Cluster expansion of a lattice gas on the fcc lattice of corners and face centres: how to share the energy among clusters

The infinite fcc lattice of corners and face centres consists of the integer points (x, y, z) with no odd coordinate (type A) or two (type B), with metric R² = x² + y² + z². Each site has an occupation n = 0 or 1, and H = Σ V nᵢnⱼ + Σ W nᵢnⱼnₖ − Σ μ nᵢ, counting each pair once, with couplings labelled by symmetry class. W acts on every image of the equilateral triangle (0,0,0), (1,1,0), (1,0,1) (6 per site).

class | R² | example | pairs per site
1 | 2 | (0,0,0) to (1,1,0), A–B | 3
1′ | 2 | (1,1,0) to (1,0,1), B–B | 3

Bound the ground-state energy per site, E₀, for (V₁, V₁′, W, μ) = (3, 1, 1, 6), (−5, 4, 3, 12) and (4, 4, −1, 14).

With spatial averages θ = ⟨n⟩, P = ⟨nᵢnⱼ⟩ and T = ⟨nᵢnⱼnₖ⟩, the energy per site is E = 3V₁P₁ + 3V₁′P₁′ + 6WT − (1/4)μθ_A − (3/4)μθ_B. If a cluster's energy ε averages to E over its symmetry images, then E₀ ≥ min ε. Equal shares divide each coefficient by the number of such terms in the cluster. Optimized shares, from a linear program, move weight between terms that are congruent under the lattice's symmetries. Consistent marginals also allow differences of congruent products that are not in H, which average to zero too. Every bound is checked exactly on all states. The clusters need not be nested, and a site's letter also stands for its value.

sites | cluster | terms in θ_A, θ_B, P₁, P₁′, T | states up to symmetry
6 | a (1,0,−1), b (1,−1,0), c (0,0,0), d (2,0,0), e (1,1,0), f (1,0,1) | 2, 4, 8, 4, 8 | 18
7 | a (−1,0,−1), b (0,1,−1), c (−1,−1,0), d (0,0,0), e (1,1,0), f (0,−1,1), g (1,0,1) | 1, 6, 6, 6, 6 | 26
10 | a (0,0,0), b (1,1,0), c (2,2,0), d (1,0,1), e (0,1,1), f (2,1,1), g (1,2,1), k (2,0,2), l (1,1,2), m (0,2,2) | 4, 6, 12, 12, 12 | 90
13 | a (0,−1,−1), b (−1,0,−1), c (1,0,−1), d (0,1,−1), e (−1,−1,0), f (1,−1,0), g (0,0,0), k (−1,1,0), l (1,1,0), m (0,−1,1), o (−1,0,1), p (1,0,1), r (0,1,1) | 1, 12, 12, 24, 24 | 288
14 | a (0,0,0), b (2,0,0), c (1,1,0), d (0,2,0), e (2,2,0), f (1,0,1), g (0,1,1), k (2,1,1), l (1,2,1), m (0,0,2), o (2,0,2), p (1,1,2), r (0,2,2), s (2,2,2) | 8, 6, 24, 12, 24 | 554

The 6-site cluster can be checked by hand. The table below lists its states up to symmetry, with their sums of the terms in θ_A, θ_B, P₁, P₁′, T, and their energies.
For (3, 1, 1, 6), equal shares for (θ_A, θ_B, P₁, P₁′, T) are (−3/4, −9/8, 9/8, 3/4, 3/4), which gives ε₁ ≥ −9/4.
For (−5, 4, 3, 12), equal shares are (−3/2, −9/4, −15/8, 3, 9/4), which gives ε₂ ≥ −15.
For (4, 4, −1, 14), equal shares are (−7/4, −21/8, 3/2, 3, −3/4), which gives ε₃ ≥ −21/4.

abcdef | sums of its terms | 8ε₁ | 8ε₂ | 8ε₃
000000 | 0, 0, 0, 0, 0 | 0 | 0 | 0
000001 | 0, 1, 0, 0, 0 | −9 | −18 | −21
000011 | 0, 2, 0, 1, 0 | −12 | −12 | −18
000100 | 1, 0, 0, 0, 0 | −6 | −12 | −14
000101 | 1, 1, 1, 0, 0 | −6 | −45 | −23
000111 | 1, 2, 2, 1, 1 | 6 | −36 | −14
001100 | 2, 0, 0, 0, 0 | −12 | −24 | −28
001101 | 2, 1, 2, 0, 0 | −3 | −72 | −25
001111 | 2, 2, 4, 1, 2 | 24 | −60 | −10
010010 | 0, 2, 0, 0, 0 | −18 | −36 | −42
010011 | 0, 3, 0, 2, 0 | −15 | −6 | −15
010110 | 1, 2, 2, 0, 0 | −6 | −78 | −32
010111 | 1, 3, 3, 2, 2 | 18 | −27 | −5
011110 | 2, 2, 4, 0, 0 | 6 | −120 | −22
011111 | 2, 3, 6, 2, 4 | 51 | −48 | 5
110011 | 0, 4, 0, 4, 0 | −12 | 24 | 12
110111 | 1, 4, 4, 4, 4 | 42 | 24 | 22
111111 | 2, 4, 8, 4, 8 | 96 | 24 | 32

For (3, 1, 1, 6), take particles only where x ≡ 1 mod 2 (4-site cell, space group P4/mmm). Its moments (θ_A, θ_B, P₁, P₁′, T) are (0, 2/3, 0, 1/3, 0), so E₀ ≤ −2. The table gives a lowest state of each cluster under equal shares, and its lower bounds. Gaps, in brackets, are relative to the ordering energy (a uniformly random configuration’s energy minus this one’s), 3/4 + 2 = 11/4. Optimized shares and consistent marginals gain nothing on these clusters.

sites | lowest state | equal
6 | 010010 | −9/4 (9.1%)
7 | 0110001 | −9/4 (9.1%)
10 | 0001111000 | −2
13 | 0110110110110 | −2
14 | 00000111100000 | −2

So E₀ = −2.

For (−5, 4, 3, 12), take particles only where y ≡ 0 mod 2 (4-site cell, space group P4/mmm). Its moments are (1, 1/3, 1/3, 0, 0), so E₀ ≤ −11. Gaps, in brackets, are relative to the ordering energy, −9/2 + 11 = 13/2. Optimized shares and consistent marginals gain nothing on these clusters.

sites | lowest state | equal
6 | 011110 | −15 (62%)
7 | 0111001 | −15 (62%)
10 | 1010110101 | −11
13 | 0000111110000 | −11
14 | 11011011011011 | −11

So E₀ = −11.

For (4, 4, −1, 14), take particles on type A and vacancies on type B. Its moments are (1, 0, 0, 0, 0), so E₀ ≤ −7/2. Gaps, in brackets, are relative to the ordering energy, −7/4 + 7/2 = 7/4. Optimized shares and consistent marginals gain nothing on these clusters.

sites | lowest state | equal
6 | 010010 | −21/4 (100%)
7 | 0110001 | −21/4 (100%)
10 | 0000110000 | −7/2
13 | 0000001000000 | −7/2
14 | 00000011000000 | −7/2

So E₀ = −7/2.

The linear programs for the two largest clusters took 0.1 s on 13 sites and 0.2 s on 14 sites.